A correlation in the repulsive lattice gas on a two-dimensional net with coordination 5 and 6

The infinite net has sites A, B, C and D in each cell (x,y). The bonds are A–B, A–B(−1,0), A–C, A–C(0,−1), A–D(−1,0), A–D(0,−1), B–C, B–D, B–D(0,−1), C–D, C–D(−1,0) and their translates, where a bare letter means cell 0. Each site holds n = 0 or 1 particles. The Boltzmann weight has a factor (2/3)^(nᵢnⱼ) for each bond. Bound ⟨nᵢnⱼ⟩ on sites A and B(−1,0), averaged over the lattice's symmetries, in any periodic Gibbs state.

Bounds are rounded outwards (lower ones down, upper ones up), and the gaps between them come from the printed numbers.

Averaging over lattice symmetries keeps a state Gibbs. In a Gibbs state any finite set of free sites has Boltzmann probabilities given its boundary (the Dobrushin–Lanford–Ruelle equations), but the boundary's distribution is unknown. So any quantity's average lies between its least and greatest conditional mean, and terms that average to zero by symmetry may be added to it first. The tables give these conditional means, with one boundary state for each distinct row of means, and in each ⟨X⟩ is the wanted average.

Let site 0 = A be free, with the boundary 1 = B, 2 = B(−1,0), 3 = C, 4 = C(0,−1), 5 = D(−1,0), 6 = D(0,−1). Take X = (n₀n₂ + n₀n₄)/2, Y = (n₁ + n₃)/2, V = (n₂ + n₄)/2 and W = (n₁n₆ + n₃n₅)/2. By symmetry ⟨Y⟩ = ⟨V⟩ and ⟨X⟩ = ⟨W⟩.
boundary | odds 0:1 | X | Y | V | W | X − (X − W) | X + (4/33)(Y − V) − (1/21)(X − W)
000000 | 1:1 | 0 | 0 | 0 | 0 | 0 | 0
000100 | 3:2 | 1/5 | 0 | 1/2 | 0 | 0 | 0.130
000101 | 9:4 | 2/13 | 0 | 1/2 | 0 | 0 | 0.086
000111 | 27:8 | 4/35 | 0 | 1/2 | 0 | 0 | 0.048
001000 | 3:2 | 0 | 1/2 | 0 | 0 | 0 | 0.061
001010 | 9:4 | 0 | 1/2 | 0 | 1/2 | 0.500 | 0.084
001100 | 9:4 | 2/13 | 1/2 | 1/2 | 0 | 0 | 0.147
001101 | 27:8 | 4/35 | 1/2 | 1/2 | 0 | 0 | 0.109
001110 | 27:8 | 4/35 | 1/2 | 1/2 | 1/2 | 0.500 | 0.133
001111 | 81:16 | 8/97 | 1/2 | 1/2 | 1/2 | 0.500 | 0.102
010100 | 9:4 | 4/13 | 0 | 1 | 0 | 0 | 172/1001
010101 | 27:8 | 8/35 | 0 | 1 | 0 | 0 | 0.096
010111 | 81:16 | 16/97 | 0 | 1 | 0 | 0 | 0.036
011100 | 27:8 | 8/35 | 1/2 | 1 | 0 | 0 | 0.157
011101 | 81:16 | 16/97 | 1/2 | 1 | 0 | 0 | 0.096
011110 | 81:16 | 16/97 | 1/2 | 1 | 1/2 | 0.500 | 0.120
011111 | 243:32 | 32/275 | 1/2 | 1 | 1/2 | 0.500 | 0.074
101000 | 9:4 | 0 | 1 | 0 | 0 | 0 | 0.121
101001 | 27:8 | 0 | 1 | 0 | 1/2 | 0.500 | 0.145
101011 | 81:16 | 0 | 1 | 0 | 1 | 1.000 | 0.169
101100 | 27:8 | 4/35 | 1 | 1/2 | 0 | 0 | 0.169
101101 | 81:16 | 8/97 | 1 | 1/2 | 1/2 | 0.500 | 0.163
101111 | 243:32 | 16/275 | 1 | 1/2 | 1 | 1.000 | 0.164
111100 | 81:16 | 16/97 | 1 | 1 | 0 | 0 | 0.157
111101 | 243:32 | 32/275 | 1 | 1 | 1/2 | 0.500 | 0.135
111111 | 729:64 | 64/793 | 1 | 1 | 1 | 1.000 | 0.124
X − (X − W) is least at 000000, 000100 and 13 other rows, so ⟨X⟩ ≥ 0. X + (4/33)(Y − V) − (1/21)(X − W) is greatest at 010100, so ⟨X⟩ ≤ 172/1001.

Using every such identity gives a linear program for the boundary states' probabilities. Each row below adds one set of free sites, which replaces any that it contains. Gaps are relative to |⟨nᵢnⱼ⟩|, which is 0.0912 at the last row's midpoint.
region added | unknowns | ⟨nᵢnⱼ⟩ ≥ | ⟨nᵢnⱼ⟩ ≤ | gap | time
each single site | 56 | 0.069 | 0.111 | 46% | 0.02 s
B, C | 60 | 0.073 | 0.109 | 39% | 0.01 s
A, B | 152 | 0.074 | 0.102 | 31% | 0.04 s
B(−1,0), A | 408 | 0.0883 | 0.0959 | 8.3% | 0.2 s
A, B, C | 328 | 0.0884 | 0.0959 | 8.2% | 0.1 s
C(0,−1), B(−1,0), A | 344 | 0.0891 | 0.0943 | 5.7% | 0.1 s
A, B, C, D | 348 | 0.0897 | 0.0934 | 4.1% | 0.1 s
C(0,−1), B(−1,0), A, B, C | 620 | 0.0904 | 0.0925 | 2.3% | 0.5 s
B(−1,0), C(−1,0), D(−1,0), A, B, C | 1,148 | 0.09075 | 0.09171 | 1.1% | 3 s
D(−1,0), A, B, C, D, B(−1,1), A(0,1) | 2,128 | 0.09084 | 0.09149 | 0.71% | 20 s

In row 7, the range is [0.0174, 0.1640] from one region and its own symmetries alone, [0.0841, 0.1034] with identities between single sites and [0.0892, 0.0938] with those between pairs. The largest shifts, in total variation, that each neighbour alone can cause in a site's distribution sum to as much as 6×1/10 = 0.600, so Dobrushin's criterion proves the Gibbs state unique. With the weight (2/3)^(nᵢnⱼ) changed to w^(nᵢnⱼ), row 7 gives [0.0261, 0.0313] at w = 1/3, [0.0512, 0.0564] at w = 1/2, [0.1360, 0.1379] at w = 4/5 and [0.1711, 0.1720] at w = 7/8.